LiHe⁴⁺ at a bond length of 0.5: bounding the mean distance from the nucleus of charge 3 from both sides by a moment bootstrap

An electron moves around two fixed nuclei on the z axis: A, of charge 3, at z = −0.25, and B, of charge 2, at z = 0.25. Its distances are a from A and b from B. E is the ground-state energy. In atomic units, without the constant Coulomb energy between A and B,
  H = −∇²/2 + V, with V = −3/a − 2/b.
Take it as known from a trial state that E ≤ −8.57271. The trial state's other means are not bounds, however. The task is to bound the mean distance from the nucleus of charge 3 in the exact state, without a basis set.

The configurations are |a − b| ≤ 0.5 ≤ a + b. Let c = (a² + b² − 0.25)/(2ab), the cosine of the angle between the directions to A and B. The lowest state is unique and has no nodes, so it is a function of a and b. With Δ = ∇²,
  |∇a|² = 1, |∇b|² = 1, ∇a·∇b = c, Δa = 2/a, Δb = 2/b.
The quantity to bound is the mean of O = a. In the trial state, which comes from a large variational calculation, this mean is about 0.457 (computed).

Let ψ be the lowest state, ⟨X⟩ the mean of X with weight |ψ|², and g = ∇ ln ψ. For any function f, ⟨f(H − E)⟩ = 0, which after integrating by parts reads
  ⟨f|g|²/2 + f(V − E) − Δf/4⟩ = 0.
For any vector field Y, integrating by parts gives
  ⟨Y·g + div Y/2⟩ = 0,
where div(h∇v) = ∇h·∇v + hΔv. Here Y and ∇f must stay bounded near the charges, have no jumps, and grow at most like a power, so that no boundary term is left. The bootstrap keeps a few of these identities, forgets that they come from a wave function, and allows any probability distribution of the configuration and of g that satisfies them. The bound is the most extreme mean of any allowed distribution. An identity that this distribution already satisfies can't improve it alone. One that it violates may not either, if other distributions tie with it. To prove a bound, add the identities with multipliers, so that f and Y become sums. Completing the square in g gives
  ⟨f(V − E) − Δf/4 + div Y/2 − |Y|²/(2f)⟩ ≤ 0, provided that f ≥ 0.
As f ≥ 0, this stays true with E raised to −8.57271. Call the function in these brackets U. Then if O + U ≥ C everywhere, ⟨O⟩ ≥ C, and if O − U ≤ C everywhere, ⟨O⟩ ≤ C. “Proved” means that this was verified rigorously for all configurations by Bernstein subdivision. Proved bounds are rounded outwards. Limits are for ε → 0⁺, and a vanishing probability can still add to a mean that is large there. The distributions are rounded, so they meet even the kept identities only to within about 3% of their terms.

Each round scans a list of 27 simple identities (26 for the upper bound) for single additions, taking each f with its matching Y. It also looks for groups, by adding all the identities up to some degree and, if they gain, dropping the least useful in turn. It sets aside additions that gain too little, are numerically doubtful, or would bring more than 6 new identities or 14 in all. Of the rest it keeps the one with the largest estimate of ln(old gap/new gap)/(n + 1), even if another has a better bound. Here n is the number of identities added, and the gap is to the trial state's mean of O. Any other additions shown are picked afterwards, and only if their bounds are worse and don't nearly tie. The tests on the distributions also come afterwards, and play no part in the choice.

First the lower bound. Start with (1), (2) and (3):
  (1) f = 1: ⟨|g|²⟩/2 − 3⟨1/a⟩ − 2⟨1/b⟩ − E = 0.
  (2) Y = ∇a: ⟨∇a·g⟩ + ⟨1/a⟩ = 0.
  (3) Y = ∇b: ⟨∇b·g⟩ + ⟨1/b⟩ = 0.
With f = 0.005 and Y = 0.03∇a + 0.01∇b, ⟨O⟩ ≥ 0.12 is proved.
The allowed distribution with the smallest ⟨O⟩ is about this one (computed), which no wave function has:
  probability 1 at a = 0.128, b = 0.628 (on the axis, on the side of A), with g = −6∇a − 2∇b
  probability 6.2ε at a = 0.5 + ε, b = ε (at B), with g = −6∇a − 2∇b

Round 1. Some of the candidate identities, tested on this distribution with E = −8.57271:
  (4) f = ab: ⟨ab|g|²⟩/2 − ⟨a/b⟩/2 − ⟨b/a⟩/2 − 2⟨a⟩ − 3⟨b⟩ − ⟨c⟩/2 − E⟨ab⟩ = 0.
    Here the left side is 2.57 − 1.65 − 2.45 − 0.26 − 1.88 − 0.50 + 0.69 ≈ −3.48.
  (5) Y = ab∇a: ⟨ab∇a·g⟩ + 3⟨b⟩/2 + ⟨ac⟩/2 = 0.
    Here the left side is −0.643 + 0.942 + 0.064 ≈ 0.363.
  (6) Y = ab∇b: ⟨ab∇b·g⟩ + 3⟨a⟩/2 + ⟨bc⟩/2 = 0.
    Here the left side is −0.643 + 0.192 + 0.314 ≈ −0.137.
  (7) f = b: ⟨b|g|²⟩/2 − ⟨1/b⟩/2 − 2 − 3⟨b/a⟩ − E⟨b⟩ = 0.
    Here the left side is 20.1 − 3.9 − 2.0 − 14.7 + 5.4 ≈ 4.9.
  (8) f = a: ⟨a|g|²⟩/2 − ⟨1/a⟩/2 − 3 − 2⟨a/b⟩ − E⟨a⟩ = 0.
    Here the left side is 4.10 − 3.91 − 3.00 − 6.61 + 1.10 ≈ −8.32.
  (9) Y = b∇a: ⟨b∇a·g⟩ + ⟨b/a⟩ + ⟨c⟩/2 = 0.
    Here the left side is −5.02 + 4.91 + 0.50 ≈ 0.39.
  (10) Y = a∇a: ⟨a∇a·g⟩ + 3/2 = 0.
    Here the left side is −1.02 + 1.50 ≈ 0.48.
  (11) Y = a∇b: ⟨a∇b·g⟩ + ⟨a/b⟩ + ⟨c⟩/2 = 0.
    Here the left side is −1.02 + 3.30 + 0.50 ≈ 2.78.
Adding identities to those kept so far would give (computed):
  (4), (5) and (6): ⟨O⟩ ≥ 0.23
  (7), (8) and (9): ⟨O⟩ ≥ 0.36
  (8), (10) and (11): ⟨O⟩ ≥ 0.25
Keep (7), (8) and (9). Leaving one of them out would give, for example (computed):
  (7) and (8) alone: ⟨O⟩ ≥ 0.19
  (7) and (9) alone: ⟨O⟩ ≥ 0.29
With f = 0.055 − 0.037a + 0.113b and Y = (0.08 + 0.5b)∇a + 0.14∇b, ⟨O⟩ ≥ 0.352 is proved.
The allowed distribution with the smallest ⟨O⟩ is about this one (computed), which no wave function has:
  probability 0.49 at a = 0.229, b = 0.729 (on the axis, on the side of A), with g = −3.45∇a − 1.09∇b
  probability 0.31 at a = 0.25, b = 0.25 (between A and B, in the midplane), with g = −2.77∇a − 1.89∇b
  probability 0.2 at a = 0.663, b = 0.163 (on the axis, on the side of B), with g = −3.3∇a − 2.86∇b
  probability 0.035ε at a = 1/ε + 0.5, b = 1/ε (far away, on the axis, on the side of B), with g = −6.58∇a

Round 2. Some of the candidate identities, tested on this distribution with E = −8.57271:
  (12) Y = b∇b: ⟨b∇b·g⟩ + 3/2 = 0.
    Here the left side is −1.98 + 1.50 ≈ −0.48.
  (11) as above.
    Here the left side is −1.49 + 1.28 + 0.19 ≈ −0.02.
  (10) as above.
    Here the left side is −1.62 + 1.50 ≈ −0.12.
Adding identities to those kept so far would give (computed):
  (12): ⟨O⟩ ≥ 0.374
  (11) and (12): ⟨O⟩ ≥ 0.385
  (10): ⟨O⟩ ≥ 0.359
  (11): no gain (meaning under about 1% of what is left to gain)
Keep (11) and (12). With f = 0.0905 − 0.063a + 0.144b and Y = (0.056 + 0.8b)∇a + (0.302 − 0.16a − 0.12b)∇b, ⟨O⟩ ≥ 0.383 is proved.
The allowed distribution with the smallest ⟨O⟩ is about this one (computed), which no wave function has:
  probability 0.736 at a = 0.282, b = 0.561 (on the side of A), with g = −3.29∇a − 1.23∇b
  probability 0.16 at a = 0.676, b = 0.176 (on the axis, on the side of B), with g = −2.69∇a − 2.36∇b
  probability 0.092 at a = 0.33, b = 0.17 (between A and B, on the side of B), with g = −2.04∇a − 2.43∇b
  probability 0.012 at a = 0.025, b = 0.475 (between A and B, on the side of A), with g = −2.77∇a − 1.53∇b
  probability 0.038ε at a = 1/ε, b = 1/ε + 0.5 (far away, on the axis, on the side of A), with g = −9.88∇a + 3.46∇b

Round 3. Some of the candidate identities, tested on this distribution with E = −8.57271:
  (13) f = a²: ⟨a²|g|²⟩/2 − 3/2 − 2⟨a²/b⟩ − 3⟨a⟩ − E⟨a²⟩ = 0.
    Here the left side tends to +∞.
  (14) Y = a²∇a: ⟨a²∇a·g⟩ + 2⟨a⟩ = 0.
    Here the left side tends to −∞.
  (15) Y = a²∇b: ⟨a²∇b·g⟩ + ⟨a²/b⟩ + ⟨ac⟩ = 0.
    Here the left side tends to −∞.
  (16) f = b²: ⟨b²|g|²⟩/2 − 3/2 − 3⟨b²/a⟩ − 2⟨b⟩ − E⟨b²⟩ = 0.
    Here the left side tends to +∞.
  (17) Y = b²∇a: ⟨b²∇a·g⟩ + ⟨b²/a⟩ + ⟨bc⟩ = 0.
    Here the left side tends to −∞.
  (18) Y = b²∇b: ⟨b²∇b·g⟩ + 2⟨b⟩ = 0.
    Here the left side tends to −∞.
  (4) as above.
    Here the left side tends to +∞.
  (5) as above.
    Here the left side tends to −∞.
  (6) as above.
    Here the left side tends to −∞.
  (19) f = a²b: ⟨a²b|g|²⟩/2 − ⟨a²/b⟩/2 − 3⟨b⟩/2 − 2⟨a²⟩ − 3⟨ab⟩ − ⟨ac⟩ − E⟨a²b⟩ = 0.
    Here the left side tends to +∞.
  (20) Y = a²b∇a: ⟨a²b∇a·g⟩ + 2⟨ab⟩ + ⟨a²c⟩/2 = 0.
    Here the left side tends to −∞.
  (21) Y = a²b∇b: ⟨a²b∇b·g⟩ + 3⟨a²⟩/2 + ⟨abc⟩ = 0.
    Here the left side tends to −∞.
  (10) as above.
    Here the left side is −1.58 + 1.50 ≈ −0.08.
Adding identities to those kept so far would give (computed):
  (13), (14) and (15): ⟨O⟩ ≥ 0.416
  (16), (17) and (18): ⟨O⟩ ≥ 0.406
  (4), (5) and (6): ⟨O⟩ ≥ 0.394
  (19), (20) and (21): ⟨O⟩ ≥ 0.392
  (10): ⟨O⟩ ≥ 0.388
Keep (13), (14) and (15). Leaving one of them out would give, for example (computed):
  (13) and (14) alone: ⟨O⟩ ≥ 0.393
  (13) and (15) alone: ⟨O⟩ ≥ 0.397
With f = 0.1862 − 0.07a + 0.0837b + 0.015a² and Y = (0.4495 + 0.4b − 0.3a²)∇a + (0.219 + 0.15a − 0.1b + 0.24a²)∇b, ⟨O⟩ ≥ 0.415 is proved.
The allowed distribution with the smallest ⟨O⟩ is about this one (computed), which no wave function has:
  probability 0.658 at a = 0.284, b = 0.488 (on the side of A), with g = −2.98∇a − 1.11∇b
  probability 0.14 at a = 0.71, b = 1.08 (on the side of A), with g = −3.11∇a − 1.44∇b
  probability 0.12 at a = 0.76, b = 0.4 (on the side of B), with g = −2.49∇a − 2.46∇b
  probability 0.075 at a = 0.49, b = 0.1 (on the side of B), with g = −2.55∇a − 2.08∇b
  probability 0.007 at a = 0.01, b = 0.51 (on the axis, on the side of A), with g = −2.86∇a − 0.74∇b
  probability 0.0043ε² at a = 1/ε + 0.5, b = 1/ε (far away, on the axis, on the side of B), with g = 20∇a − 16∇b

Round 4. Some of the candidate identities, tested on this distribution with E = −8.57271:
  (18) as above.
    Here the left side is −1.07 + 1.06 ≈ −0.01.
  (4) as above.
    Here the left side is 2.07 − 0.54 − 0.89 − 0.83 − 1.59 − 0.20 + 2.08 ≈ 0.10.
  (5) as above.
    Here the left side is −0.929 + 0.797 + 0.106 ≈ −0.026.
  (6) as above.
    Here the left side is −0.786 + 0.621 + 0.131 ≈ −0.034.
  (10) as above.
    Here the left side is −1.55 + 1.50 ≈ −0.05.
Adding identities to those kept so far would give (computed):
  (18): no gain
  (4), (5) and (6): ⟨O⟩ ≥ 0.417
  (6): ⟨O⟩ ≥ 0.417
  (10): ⟨O⟩ ≥ 0.431
  (5): ⟨O⟩ ≥ 0.417
Keep (10). With f = 0.2573 − 0.25a + 0.069b + 0.04a² and Y = (0.548 − 0.6a + 0.42b + 0.04a²)∇a + (0.285 + 0.13a − 0.15b − 0.09a²)∇b, ⟨O⟩ ≥ 0.431 is proved.

Now the upper bound. Start with (1), (2) and (3).
No bound is found with these alone, so the search first adds (8) and (11).
With f = 0.0026 + 0.1611a and Y = 0.125∇a + (0.35a − 0.008)∇b, ⟨O⟩ ≤ 0.541 is proved.
The allowed distribution with the largest ⟨O⟩ is about this one (computed), which no wave function has:
  probability 0.9 at a = 0.26, b = 0.76 (on the axis, on the side of A), with g = −2.81∇a − 1.87∇b
  probability 0.1 at a = 0.065, b = 0.435 (between A and B, on the side of A), with g = −9.56∇a − 1.1∇b
  probability 1.9ε at a = 0.5 + ε, b = ε (at B), with g = −1.5∇a − 2.01∇b
  probability 0.3ε at a = 1/ε, b = 1/ε + 0.5 (far away, on the axis, on the side of A), with g = −2.17∇b

Round 1. Some of the candidate identities, tested on this distribution with E = −8.57271:
  (9) as above.
    Here the left side is −4.22 + 3.30 + 0.40 ≈ −0.52.
  (13) as above.
    Here the left side tends to +∞.
  (14) as above.
    Here the left side tends to −∞.
  (12) as above.
    Here the left side is −3.48 + 1.50 ≈ −1.98.
  (15) as above.
    Here the left side tends to −∞.
Adding identities to those kept so far would give (computed):
  (9): ⟨O⟩ ≤ 0.528
  (12): ⟨O⟩ ≤ 0.517
  (13), (14) and (15): ⟨O⟩ ≤ 0.485
Keep (13), (14) and (15). Leaving one of them out would give, for example (computed):
  (13) and (14) alone: ⟨O⟩ ≤ 0.523
  (13) and (15) alone: ⟨O⟩ ≤ 0.507
With f = 0.0039 + 0.035a + 0.186a² and Y = (0.032 + 0.37a²)∇a + (0.016 + 0.04a + 0.4a²)∇b, ⟨O⟩ ≤ 0.487 is proved.
The allowed distribution with the largest ⟨O⟩ is about this one (computed), which no wave function has:
  probability 0.632 at a = 0.614, b = 1.114 (on the axis, on the side of A), with g = −1.8∇a − 2∇b
  probability 0.26 at a = 0.295, b = 0.205 (between A and B, on the side of B), with g = −2.11∇a − 2.06∇b
  probability 0.085 at a = 0.07, b = 0.57 (on the axis, on the side of A), with g = −4.66∇a − 2.86∇b
  probability 0.023 at a = 0.52, b = 0.02 (on the axis, on the side of B), with g = −1.82∇a − 2∇b
  probability 0.0073ε² at a = 1/ε + 0.5, b = 1/ε (far away, on the axis, on the side of B), with g = −1.99∇a − 2.15∇b

Round 2. Some of the candidate identities, tested on this distribution with E = −8.57271:
  (9) as above.
    Here the left side is −3.04 + 2.02 + 0.24 ≈ −0.78.
  (18) as above.
    Here the left side is −3.22 + 1.61 ≈ −1.61.
  (12) as above.
    Here the left side is −3.04 + 1.50 ≈ −1.54.
Adding identities to those kept so far would give (computed):
  (9): ⟨O⟩ ≤ 0.4767
  (18): ⟨O⟩ ≤ 0.4773
  (12): ⟨O⟩ ≤ 0.4723
Keep (12). With f = 0.04985 + 0.0604a + 0.137a² and Y = (0.1798 + 0.17a²)∇a + (0.0436 + 0.18a − 0.04b + 0.38a²)∇b, ⟨O⟩ ≤ 0.4727 is proved.
The allowed distribution with the largest ⟨O⟩ is about this one (computed), which no wave function has:
  probability 0.66 at a = 0.324, b = 0.468 (on the side of A), with g = −2.36∇a − 1.47∇b
  probability 0.23 at a = 0.65, b = 0.86 (on the side of A), with g = −1.71∇a − 1.95∇b
  probability 0.1 at a = 1.06, b = 0.56 (on the axis, on the side of B), with g = −1.38∇a − 2.39∇b
  probability 0.01 at a = 0.02, b = 0.48 (between A and B, on the side of A), with g = −3.52∇a − 0.55∇b
  probability 0.61ε at a = 0.5 + ε, b = ε (at B), with g = −1.94∇a − 2∇b

Round 3. Some of the candidate identities, tested on this distribution with E = −8.57271:
  (10) as above.
    Here the left side is −1.48 + 1.50 ≈ 0.02.
  (4) as above.
    Here the left side is 1.68 − 0.56 − 0.78 − 0.94 − 1.70 − 0.22 + 2.47 ≈ −0.05.
  (5) as above.
    Here the left side is −0.921 + 0.851 + 0.140 ≈ 0.070.
  (7) as above.
    Here the left side is 3.08 − 1.24 − 2.00 − 4.65 + 4.86 ≈ 0.05.
  (9) as above.
    Here the left side is −1.72 + 1.55 + 0.22 ≈ 0.05.
  (6) as above.
    Here the left side is −0.858 + 0.704 + 0.144 ≈ −0.010.
Adding identities to those kept so far would give (computed):
  (10): ⟨O⟩ ≤ 0.4718
  (5): ⟨O⟩ ≤ 0.4719
  (7) and (9): ⟨O⟩ ≤ 0.4691
  (4), (5) and (6): ⟨O⟩ ≤ 0.4645
Keep (4), (5) and (6). Leaving one of them out would give, for example (computed):
  (4) and (5) alone: ⟨O⟩ ≤ 0.4683
  (4) and (6) alone: ⟨O⟩ ≤ 0.4704
With f = 0.09384 + 0.1302a + 0.12a² − 0.03ab and Y = (0.341 + 0.09a² + 0.2ab)∇a + (0.0684 + 0.44a − 0.02b + 0.34a² − 0.3ab)∇b, ⟨O⟩ ≤ 0.4648 is proved.
One more round was tried, but did not end in a better proved bound.

Together, 0.431 ≤ ⟨O⟩ ≤ 0.4648.